Three electrons in a row of four wells, in one dimension

Three electrons (ħ = m = 1) move in the continuum on the whole line, in the potential v(x) = −5 exp(−(x + 3)²) − 6 exp(−(x + 1)²) − 5 exp(−(x − 1)²) − 5 exp(−(x − 3)²). They have the softened Coulomb repulsion w(r) = 2/√(r² + 0.0625). E is the lowest doublet, and E′ the lowest quartet.

Bounds, including those on v, orbital energies and Onsager's cost, are rounded outwards (lower ones down, upper ones up). Gaps come from the printed numbers.

Cutting the line at ±7 with Neumann conditions can only lower E, and v ≥ −0.001 outside. With one, two or three electrons out there, their repulsion dropped and the rest bounded as below, the energy is at least −8.570 − 0.001 = −8.571, −5.029 − 2 × 0.001 = −5.031 or −3 × 0.001 = −0.003. So a lower bound for |x| < 7 holds on the whole line, up to −8.571.

Inside the cuts, orbitals 1 to 4 have energies of at least −5.029, −4.308, −3.978, −3.728. Dropping w gives E ≥ −2 × 5.029 − 4.308 = −14.366.

Onsager: w is positive definite, so the three electrons with countercharges 0.4, 0.6, 0.5 and 0.4 at −3, −1, 1 and 3 have energy ≥ 0, self-terms included. In place of their repulsion, v gains 0.4w(|x + 3|) + 0.6w(|x + 1|) + 0.5w(|x − 1|) + 0.4w(|x − 3|), at a cost of ½(3 + 0.4² + 0.6² + 0.5² + 0.4²)w(0) + 0.74w(2) + 0.44w(4) + 0.16w(6) ≤ 16.728. The new levels inside the cuts give E ≥ −2 × 1.399 − 1.203 − 16.728 = −20.729, worse than dropping w.

A preliminary trial state gives E ≤ −11.01. Bazley's inequality w ≥ P[P(w + c)⁻¹P]⁻¹P − c holds for any projection P and shift c > 0. If P keeps the orbital products with energy under the cutoff −11.01 + 3c, all others stay at or above −11.01, and a finite matrix gives the bound. Projected singly, the pairs in the orbitals (1,1,2), even or odd under exchange, would trade means for harmonic means:
pair | number | ⟨w⟩ | 1/⟨1/(w + 0.05)⟩ − 0.05
(1,1) even | 1 | 3.659 | 2.402
(1,2) odd | 1.5 | 1.277 − 0.290 ≈ 0.987 | 0.805
(1,2) even | 0.5 | 1.277 + 0.290 ≈ 1.567 | 0.943
First order is about −14.366 + 3.659 + 1.5 × 0.987 + 0.5 × 1.567 ≈ −8.443. The cutoff −10.86 keeps 36 doublets and gives −11.036. The best trial state's main configurations in the first eight orbitals have these uncertified weights.
orbitals | energy | in that matrix's lowest state | in the best trial state
(1,2,3) | −5.029 − 4.308 − 3.978 = −13.315 | 0.2911 | 0.2774
(1,3,4) | −5.029 − 3.978 − 3.728 = −12.735 | 0.2258 | 0.2085
(1,1,2) | −2 × 5.029 − 4.308 = −14.366 | 0.1457 | 0.1354
(1,1,4) | −2 × 5.029 − 3.728 = −13.786 | 0.0905 | 0.0841
(1,2,4) | −5.029 − 4.308 − 3.728 = −13.065 | 0.0541 | 0.0621
(1,3,3) | −5.029 − 2 × 3.978 = −12.985 | 0.0261 | 0.0434
(2,3,3) | −4.308 − 2 × 3.978 = −12.264 | 0.0319 | 0.0341
all others | – | 0.1348 | 0.1550

Rayleigh–Ritz with walls at ±7 gives upper bounds, and gaps are relative to w's effect, 3.35.
c | cutoff | Neumann states | lower | upper | gap | time
0.05 | −10.86 | 36 | −11.036 | −10.992 | 1.3% | 60 ms
0.7 | −8.91 | 98 | −11.0223 | −11.0158 | 0.19% | 70 ms
1.5 | −6.51 | 248 | −11.0203 | −11.0171 | 0.096% | 0.11 s
3 | −2.01 | 802 | −11.0192 | −11.0177 | 0.045% | 0.51 s
With fewer states, Neumann cuts at ±4 give −11.283 inside and −10.493 outside, and walls there give −10.801. Neumann cuts at ±5 give −11.022 inside and −8.662 outside, and walls there give −11.015. Altogether −11.0192 ≤ E ≤ −11.0177.

The same method encloses the other state.
state | bound without w (inside the cuts) | main orbitals and weight | lower | upper | minus E
lowest quartet | −13.315 | (1,2,3), 65% | −10.98133 | −10.98080 | [0.03637, 0.03840]

Other repulsions give:
w | E | E′ − E
0.2/√(r² + 0.0625) | [−13.8095, −13.8063] | [0.76479, 0.76807]
0.5/√(r² + 0.0625) | [−13.1066, −13.0975] | [0.44119, 0.45113]
1/√(r² + 0.0625) | [−12.2343, −12.2271] | [0.1662, 0.1750]
3/√(r² + 0.0625) | [−9.99611, −9.99572] | [0.01147, 0.01274]